Free energy of a sixteen-vertex model on the square lattice

Each edge of the infinite square lattice is empty (0) or carries a bond (1). A vertex has Boltzmann weight 2 with no bond or two bonds at a right angle; 1 with one bond, two bonds in line or four bonds; 3 with three bonds. Bound κ = lim Z^(1/N), where Z sums these weights on a rectangle of N vertices, with the outgoing edges free. The free energy per vertex is −kT ln κ.

Bounds are rounded outwards (lower ones down, upper ones up), and the gaps between them come from the printed numbers.

Let λₙ and μₙ be the growth factors of Z per row on an open strip and on a cylinder, with rows of n vertices. Building Z column by column instead uses a matrix S that is symmetric, because the weights are mirror symmetric. Rayleigh's principle for S, with half of a strip as trial vector, gives κ^(n−m) ≥ λₙ/λₘ for even m < n, and tr Sⁿ gives κⁿ ≤ μₙ for even n (Calkin–Wilf).

Each growth factor is the top eigenvalue of a transfer matrix T, in which a row stands for the n edges that lead to the next. Rows equivalent under spatial symmetry form one class. Entry (i, j) sums the weights of all rows of class j that can follow one of class i.

With no vertices a row is one free edge, so λ₀ = 2.
Strip of 1, on 0, 1: T = [5 8; 8 8], so λ₁ = (13 + √265)/2 ≈ 14.639.
Strip of 2, on 00, 01, 11: T = [13 38 34; 19 54 32; 34 64 32] has the characteristic factor x³ − 99x² − 1080x + 7000, so λ₂ ≈ 108.37.
Cylinder of 2, joined both ways round, on 00, 01, 11: T = [7 18 18; 9 27 16; 18 32 20] has the characteristic factor x³ − 54x² − 129x + 1424, so μ₂ ≈ 55.853.
Strip of 3, on 000, 001, 010, 011, 101, 111: T = [34 98 45 162 73 144; 49 125 81 220 76 136; 45 162 49 164 144 124; 81 220 82 204 136 128; 73 152 144 272 80 128; 144 272 124 256 128 128] maps (20, 24, 24, 29, 29, 35) to (15967, 19268, 19236, 23208, 23252, 28000), so 15967/20 ≤ λ₃ ≤ 19268/24. Numerically, λ₃ ≈ 800.93.
Cylinder of 3, on 000, 001, 011, 111: T = [18 69 117 76; 23 103 154 66; 39 154 174 64; 76 198 192 56] maps (24, 29, 35, 41) to (9644, 11635, 14116, 16582), so 11635/29 ≤ μ₃ ≤ 16582/41. Numerically, μ₃ ≈ 402.81.
Strip of 4, on 0000, 0001, 0010, 0011, 0101, 0110, 0111, 1001, 1011, 1111: T = [89 256 232 418 346 193 686 185 622 610; 128 321 382 507 491 343 934 196 616 576; 116 382 320 557 530 195 642 311 920 528; 209 507 557 818 634 294 832 292 880 544; 173 491 530 634 806 348 856 324 904 496; 193 686 390 588 696 202 632 610 1056 520; 343 934 642 832 856 316 840 576 1040 512; 185 392 622 584 648 610 1152 208 608 544; 311 616 920 880 904 528 1040 304 864 512; 610 1152 1056 1088 992 520 1024 544 1024 512] maps (20, 24, 24, 29, 29, 29, 35, 29, 35, 42) to (118010, 142447, 142211, 171586, 171644, 171388, 206808, 171934, 207092, 249552), so 118010/20 ≤ λ₄ ≤ 249552/42. Numerically, λ₄ ≈ 5920.8.
Cylinder of 4, on 0000, 0001, 0011, 0101, 0111, 1111: T = [47 240 396 166 660 322; 60 347 532 254 793 280; 99 532 710 330 860 276; 83 508 660 419 896 240; 165 793 860 448 948 256; 322 1120 1104 480 1024 272] maps (24, 29, 35, 35, 42, 51) to (71900, 86599, 104400, 104361, 125609, 152528), so 104361/35 ≤ μ₄ ≤ 71900/24. Numerically, μ₄ ≈ 2987.2.

Each eigenvalue lies between a Rayleigh quotient and the largest ratio (Tv)ᵢ/vᵢ of a positive vector (Collatz–Wielandt), and what follows uses those enclosures unrounded, or the exact values. The table takes the best m, and gives the least gap so far in ln κ over the estimated entropy, Δ ≈ 1.27 per vertex.
n | m | κ ≥ | κ ≤ | gap/Δ | time
1 | 0 | 7.3197 | – | – | <0.01 s
2 | 0 | 7.3610 | 7.4735 | 1.2% | <0.01 s
3 | 2 | 7.3906 | – | 0.88% | <0.01 s
4 | 2 | 7.3915 | 7.3930 | 0.016% | <0.01 s
5 | 4 | 7.39214 | – | 0.0092% | <0.01 s
6 | 4 | 7.392161 | 7.392186 | 0.00027% | <0.01 s
7 | 6 | 7.392174 | – | 0.00013% | <0.01 s
8 | 6 | 7.39217457 | 7.39217500 | 4.6×10⁻⁶% | <0.01 s
9 | 8 | 7.39217482 | – | 1.9×10⁻⁶% | <0.01 s
10 | 8 | 7.3921748345 | 7.3921748425 | 8.5×10⁻⁸% | 0.02 s

Parity matters here: λ₂/λ₁ = 7.403 exceeds κ and μ₃^(1/3) = 7.3853 is below κ.

Altogether 2.0004219859 ≤ ln κ ≤ 2.0004219870. With all weights raised to the powers 1 ∓ 0.0001, μ₁₀ gives κ ≤ 7.3916342252 and κ ≤ 7.3927155151. As ln κ is convex in that power, chords to κ ≥ 7.3921748345 bound its slope, the mean log weight per vertex: 0.731353 ≤ ⟨ln w⟩ ≤ 0.731397. So the entropy has 1.269024 ≤ ln κ − ⟨ln w⟩ ≤ 1.269069.